Diamagnetism and the Landau bound combined

(a) A particle in the plane has H = Π² + V, where Π = p − A and ħ = 2m = 1. The field curl A is B = 3r/4 + 2, and V = 4r⁴ − r²/2. Enclose its lowest energy E₀ over all angular momenta.
(b) As in (a), with B = 3r/4 + 6.

Bounds are rounded outwards (lower ones down, upper ones up). Gaps and percentages come from the rounded numbers as printed.

(a) As [Π₁, Π₂] = iB, Π² − B is a square. By the diamagnetic inequality also Π² ≥ div W − W² for any radial field W, with div W = W′ + W/r. Mixing them in shares θ and 1 − θ gives H ≥ U = V + θB + (1 − θ)(div W − W²).

θ = 1 has U = 4r⁴ − r²/2 + 3r/4 + 2, and
  U − 2 = 4r⁴ − r²/2 + 3r/4 = r(r − 1/2)²(4r + 3) + r³ + 3r²/2 ≥ 0
so E₀ ≥ 2.

θ = 0 with W = 2r²/3 + 5r/3 has
  U = 4r⁴ − r²/2 + (−4r⁴/9 − 20r³/9 − 25r²/9 + 2r + 10/3) = 32r⁴/9 − 20r³/9 − 59r²/18 + 2r + 10/3
  U − 37/12 = 32r⁴/9 − 20r³/9 − 59r²/18 + 2r + 1/4 = (r − 5/6)²(32r²/9 + 100r/27 + 9/25) + 89r²/1350 + 34r/1215 ≥ 0
so E₀ ≥ 37/12 > 3.083.

θ = 1/4 with W = 4r²/5 + 9r/5 has
  U = 4r⁴ − r²/2 + (1/4)(3r/4 + 2) + (3/4)(−16r⁴/25 − 72r³/25 − 81r²/25 + 12r/5 + 18/5) = 88r⁴/25 − 54r³/25 − 293r²/100 + 159r/80 + 16/5
  U − 16/5 = 88r⁴/25 − 54r³/25 − 293r²/100 + 159r/80 = r(r − 3/4)²(88r/25 + 6959/2400) + (529/2400)r(r − 117/92)² ≥ 0
so E₀ ≥ 16/5 = 3.2.

Upper bound. Take A azimuthal, of size r²/4 + r. Radial states see the potential 65r⁴/16 + r³/2 + r²/2. The state ψ = e^(−a²r²/2) has ⟨rⁿ⁺²⟩/⟨rⁿ⟩ = (n + 2)/(2a²) and ⟨r⟩ = √π/(2a), and kinetic energy a². So ⟨H⟩ = a² + 65/(8a⁴) + 3√π/(8a³) + 1/(2a²), which has a minimum near a = 1.64, and a = 5/3 gives E₀ ≤ 25/9 + 1053/1000 + 81√π/1000 + 9/50 < 4.155.

So 3.200 ≤ E₀ ≤ 4.155, a gap of 30% of ⟨Π²⟩ (3.20). Numerically (uncertified) E₀ ≈ 4.0999. On the same scale the lower bounds 2.000, 3.083 and 3.200 miss it by 66%, 32% and 28%, and the upper by 1.7%.

(b) θ = 1 has U = 4r⁴ − r²/2 + 3r/4 + 6, and
  U − 6 = 4r⁴ − r²/2 + 3r/4 = r(r − 1/2)²(4r + 3) + r³ + 3r²/2 ≥ 0
so E₀ ≥ 6.

θ = 0 with W = r² + 3r/2 has
  U = 4r⁴ − r²/2 + (−r⁴ − 3r³ − 9r²/4 + 3r + 3) = 3r⁴ − 3r³ − 11r²/4 + 3r + 3
  U − 3 = 3r⁴ − 3r³ − 11r²/4 + 3r = r(r − 1)²(3r + 3) + r²/4 ≥ 0
so E₀ ≥ 3.

θ = 9/10 with W = r² + 9r/2 has
  U = 4r⁴ − r²/2 + (9/10)(3r/4 + 6) + (1/10)(−r⁴ − 9r³ − 81r²/4 + 3r + 9) = 39r⁴/10 − 9r³/10 − 101r²/40 + 39r/40 + 63/10
  U − 25/4 = r(r − 7/12)²(39r/10 + 73/20) + (13/32)(r − 1/3)² + 11r/2880 + 7/1440 ≥ 0
so E₀ ≥ 25/4 = 6.25.

Upper bound. Take A azimuthal, of size r²/4 + 3r. Radial states see the potential 65r⁴/16 + 3r³/2 + 17r²/2. The state ψ = e^(−a²r²/2) has ⟨rⁿ⁺²⟩/⟨rⁿ⟩ = (n + 2)/(2a²) and ⟨r⟩ = √π/(2a), and kinetic energy a². So ⟨H⟩ = a² + 65/(8a⁴) + 9√π/(8a³) + 17/(2a²), which has a minimum near a = 1.95, and a = 2 gives E₀ ≤ 4 + 65/128 + 9√π/64 + 17/8 = 849/128 + 9√π/64 < 6.883.

So 6.250 ≤ E₀ ≤ 6.883, a gap of 9.8% of ⟨Π²⟩ (6.44). Numerically (uncertified) E₀ ≈ 6.8559. On the same scale the lower bounds 6.000, 3.000 and 6.250 miss it by 13%, 60% and 9.4%, and the upper by 0.42%.